Twelve spin-polarized electrons on Haldane's sphere at 2l = 26 with Coulomb repulsion

N = 12 spin-polarized electrons share the 27 orbitals of one Landau level on a sphere, a finite shell with l = 13. That is the value 2l = (5/2) N − 4 of Jain's ν = 2/5 state. With n_m the number of pairs of angular momentum 2l − m (m odd), and Haldane's pseudopotentials V_m as coefficients,
H = 0.4633 n₁ + 0.2953 n₃ + 0.2373 n₅ + 0.2063 n₇ + 0.1868 n₉ + 0.1733 n₁₁ + 0.1636 n₁₃ + 0.1565 n₁₅ + 0.1511 n₁₇ + 0.1472 n₁₉ + 0.1444 n₂₁ + 0.1425 n₂₃ + 0.1415 n₂₅.
These are the rounded values for 1/r (in units of e²/εℓ) in the n = 0 Landau level, with r the chord in magnetic lengths ℓ and radius √13. There is no neutralizing background. Bound the ground-state energy E.

Bounds are rounded outwards (lower ones down, upper ones up), and the certificate's constant down. Gaps come from the printed numbers.

The 13 numbers n_m ≥ 0 sum to 66. Spread evenly over the pair states they give 15.752, the mean energy of all 1.7×10⁷ states. The occupations 100001111100000001111100001 of the L_z orbitals give E ≤ 14.856. An unrestricted determinant (0.2 s) gives E ≤ 14.703. The best vector in 332,578 occupation states (35 s) gives E ≤ 14.418. Gaps to the best upper bound are given as shares of the 1.334 gained below that mean.

Minimizing ⟨H⟩ over mean n_m, under conditions that every state obeys, bounds E from below. The rank-k density multipole has the square G_k = 12 + 2 Σ R_k(m) n_m ≥ 0, where the 6j symbol in R_k(m) = 27(−1)^m{13 13 26−m; 13 13 k} makes it a polynomial in x = (26 − m)(27 − m)/364 − 1: R₁ = x, R₂ = (1092 x² + 3 x − 364)/725.
With G₁ alone, the minimum 12.762 has n₇ = 822/37 and n₉ ≈ 43.78, where R₁ ≈ 0.044, −0.159 and G₁ = 0. Dually, with rounded multipliers, every V_m ≥ 0.2020 + 0.0959 R₁, and Σ R_k n_m ≥ −6, so E ≥ 66·0.2020 − 6·0.0959 ≥ 12.756.
With G₁ and G₂ alone, the minimum 13.622 has n₅ ≈ 33.17, n₇ ≈ 17.06 and n₂₅ ≈ 15.77, where R₂ ≈ −0.392, −0.499, 0.984 and G₁ = G₂ = 0. Dually, again with rounded multipliers, every V_m ≥ 0.2207 + 0.1188 R₁ + 0.0395 R₂, so E ≥ 66·0.2207 − 6·0.1583 ≥ 13.616.
With G₁, …, G₃ alone, the minimum 14.068 has n₃ ≈ 14.05, n₅ ≈ 22.43, n₁₅ ≈ 25.36 and n₁₇ ≈ 4.16, where R₃ ≈ −0.433, −0.364, 0.314, 0.068 and G₁ = G₂ = G₃ = 0.
With G₁, …, G₄ alone, the minimum 14.138 has n₃ ≈ 18.54, n₅ ≈ 13.25, n₁₁ ≈ 5.02, n₁₃ ≈ 23.44 and n₂₅ ≈ 5.75, where R₄ ≈ −0.338, 0.111, 0.010, −0.285, 0.945 and G₁ = G₂ = G₃ = G₄ = 0.
Each row gives the bound, and the multipole that its minimum violates most, both from unrounded n_m.
conditions | E ≥ | gap | worst multipole | time
G_k, k ≤ 1 | 12.762 | 124% | G₂ = −51 | <1 ms
G_k, k ≤ 2 | 13.622 | 60% | G₃ = −45 | <1 ms
G_k, k ≤ 3 | 14.068 | 26% | G₄ = −17 | 1 ms
G_k, k ≤ 4 | 14.138 | 21% | G₁₁ = −11 | 1 ms
G_k, k ≤ 5 | 14.138 | 21% | G₁₁ = −11 | 2 ms
G_k, k ≤ 6 | 14.138 | 21% | G₁₁ = −11 | 2 ms
G_k, k ≤ 8 | 14.138 | 21% | G₁₁ = −11 | 2 ms
G_k, k ≤ 10 | 14.138 | 21% | G₁₁ = −11 | 3 ms
G_k, k ≤ 12 | 14.139 | 21% | G₁₄ = −11 | 5 ms
G_k, k ≤ 16 | 14.141 | 21% | G₂₂ = −0.024 | 10 ms
G_k, k ≤ 20 | 14.141 | 21% | G₂₂ = −0.024 | 10 ms
G_k, k ≤ 26 | 14.141 | 21% | all ≥ 0 | 20 ms
Onsager's choice, subtracting the potential's own multipole expansion, gives 12.268 (gap 161%).

A rounded certificate for the full linear program subtracts
0.0791 G₁ + 0.043 G₂ + 0.0179 G₃ + 0.0044 G₄ + 0.0002 G₁₄ + 0.0003 G₂₂
from H, leaving the constant −1.73880 and pair energies ≥ 0.24057. So E ≥ 66·0.24057 − 1.73880 ≥ 14.138. The best trial state's excess of 0.280 over that sits, by unrounded values, in n₁ (58%), G₃ (17%), G₂ (11%) and G₄ (8%), with the other 6% in smaller terms. The unrounded certificate, which isn't printed, proves the stronger 14.141.

For cubic O, O†O + OO† has no three-body part, so it constrains the n_m too. Its positivity for O = a†a†a† (T1: 35 blocks up to 5×5, 80 ms) gives 14.217 (gap 15%). Adding O = a†a†a (T2: 39 blocks up to 13×13, 0.2 s) gives 14.365 (gap 4.0%). In all, 14.365 ≤ E ≤ 14.418, with the lower bound from the run with T2, whose own certificate isn't printed.

The mean n_m for m ≤ 19 at each optimum, and the structure factor from all the unrounded n_m (uncertified):
m | x | spread evenly | linear program | + T1, T2 | best trial
1 | 0.79 | 9.59 | 0 | 2.08 | 2.62
3 | 0.52 | 8.84 | 18.83 | 15.98 | 15.01
5 | 0.27 | 8.09 | 12.44 | 8.75 | 8.22
7 | 0.04 | 7.33 | 0 | 4.36 | 5.49
9 | −0.16 | 6.58 | 0 | 5.75 | 6.58
11 | −0.34 | 5.83 | 10.90 | 7.66 | 7.11
13 | −0.50 | 5.08 | 13.22 | 7.15 | 6.07
15 | −0.64 | 4.32 | 4.77 | 4.84 | 4.55
17 | −0.75 | 3.57 | 0 | 2.72 | 3.39
19 | −0.85 | 2.82 | 0 | 1.86 | 2.70
G_k/12 for k = 1, …, 12, linear program: 0, 0, 0, 0, 0.40, 3.93, 0.70, 0.71, 0.88, 0.82, 0.002, 0.27.
+ T1, T2: 0.00, 0.06, 0.16, 0.34, 0.79, 2.09, 1.29, 0.94, 0.68, 0.47, 0.33, 0.26.
Best trial: 0.00, 0.06, 0.22, 0.40, 0.93, 1.65, 1.40, 0.93, 0.66, 0.47, 0.35, 0.31.

Adding ⟨H⟩ ≤ 14.419 (just above the upper bound) and extremizing each quantity proves that every ground state has 1.99 ≤ ⟨n₁⟩ ≤ 3.12, 12.48 ≤ ⟨n₃⟩ ≤ 17.02, 10.44 ≤ ⟨G₆⟩ ≤ 29.92 and G₁ ≤ 0.571. As L(L + 1) = 182 G₁, its angular momentum is L ≤ 9, out of a possible 90.